Stability against breakup of α p̄ K⁻ π⁻

Four point charges move in continuous three-dimensional space, with H = Σ pᵢ²/2mᵢ + Σᵢ<ⱼ qᵢqⱼ/rᵢⱼ and ħ = 1. Particles 1 to 4 are α, p̄, K⁻, π⁻, with charges +2, −1, −1, −1 and masses 35.28, 8.88, 4.672, 1.321 in muon masses, so that energies are in muonic hartree. Only Coulomb forces act, and nothing decays. E is the bottom of the spectrum, at zero total momentum. Labels such as 12 name groups of particles. Is there a bound state, and by how much?

All bounds are rounded outwards (lower ones down, upper ones up). Percentages come from the printed numbers and, except the first trial function's, are rounded down.

By the HVZ theorem the continuum starts at the lowest breakup into two fragments. A trial energy proves binding only against lower bounds on those. A fragment with no attraction counts as 0, and a pair with attraction −g/r and ν = 1/mᵢ + 1/mⱼ has −g²/(2ν). Triples are bounded below by a verified local energy (Barta) or by their pairs. Upper bounds come from Gaussians or from their own breakups. Rounded outwards:
12 (α p̄): g = 2, ν = 1/35.28 + 1/8.88, energy [−14.18870, −14.18869]
13 (α K⁻): g = 2, ν = 1/35.28 + 1/4.672, energy [−8.25131, −8.25130]
14 (α π⁻): g = 2, ν = 1/35.28 + 1/1.321, energy [−2.54665, −2.54664]
123 (α p̄ K⁻): [−16.95392, −16.91430], at least 19% below its pair 12
124 (α p̄ π⁻): [−14.87824, −14.84902], at least 4.6% below its pair 12
134 (α K⁻ π⁻): [−8.97032, −8.95151], at least 8.4% below its pair 13

The breakups are:
fragments | their charges | energy
123 + 4 | 0, −1 | [−16.95392, −16.91430]
124 + 3 | 0, −1 | [−14.87824, −14.84902]
12 + 34 | +1, −2 | [−14.18870, −14.18869]
134 + 2 | 0, −1 | [−8.97032, −8.95151]
13 + 24 | +1, −2 | [−8.25131, −8.25130]
14 + 23 | +1, −2 | [−2.54665, −2.54664]
234 + 1 | −3, +2 | 0
The lowest is 123 + 4.

A first trial function is exp(−Σ aᵢⱼrᵢⱼ²), with a₁₂ = 55, a₁₃ = 6.4, a₁₄ = 0.012 and the rest zero. Its kinetic energy is (3/2)Σaν ≈ (3/2)(55 × 0.1410 + 6.4 × 0.2424 + 0.012 × 0.7853) ≈ 13.97. Each ⟨1/r⟩ is √(8/(πΩ)), where Ω is the pair's resistance in a network of conductances aᵢⱼ: Ω₁₂ = 0.01818, Ω₁₃ = 0.1563, Ω₁₄ = 83.33, Ω₂₃ = 0.1744, Ω₂₄ = 83.35, Ω₃₄ = 83.49. The potential energy is −2 × 11.84 − 2 × 4.036 − 2 × 0.1748 + 3.821 + 0.1748 + 0.1746 ≈ −27.93. The total, about −13.96, is 18% short of −16.95392.

Sums of such Gaussians, with every aᵢⱼ locally optimized as a random search adds terms, under a growing cap on their widths, give in ball arithmetic the upper bounds U. Margins are relative, and rounded down.
Gaussians | U | margin below −16.95392 | below −16.91430 (no proof) | seconds
1 | −13.951 | −17.8% | −17.6% | 0.09
3 | −16.217 | −4.35% | −4.13% | 0.3
8 | −16.808 | −0.861% | −0.629% | 0.8
20 | −16.90544 | −0.286% | −0.0524% | 2.1
60 | −16.91388 | −0.237% | −0.00249% | 4.5
200 | −16.91416 | −0.235% | −8.28×10⁻⁴% | 17
With one Gaussian, this search didn't improve on the function above.

The best U stays 1.4×10⁻⁴ above the fragments' upper bound, with ⟨r₃₄⟩ = 46 in the last trial state. So no binding is found, though these bounds don't exclude it. A separate splitting of H into triples gives E ≥ −17.106, so the binding energy is at most 0.192.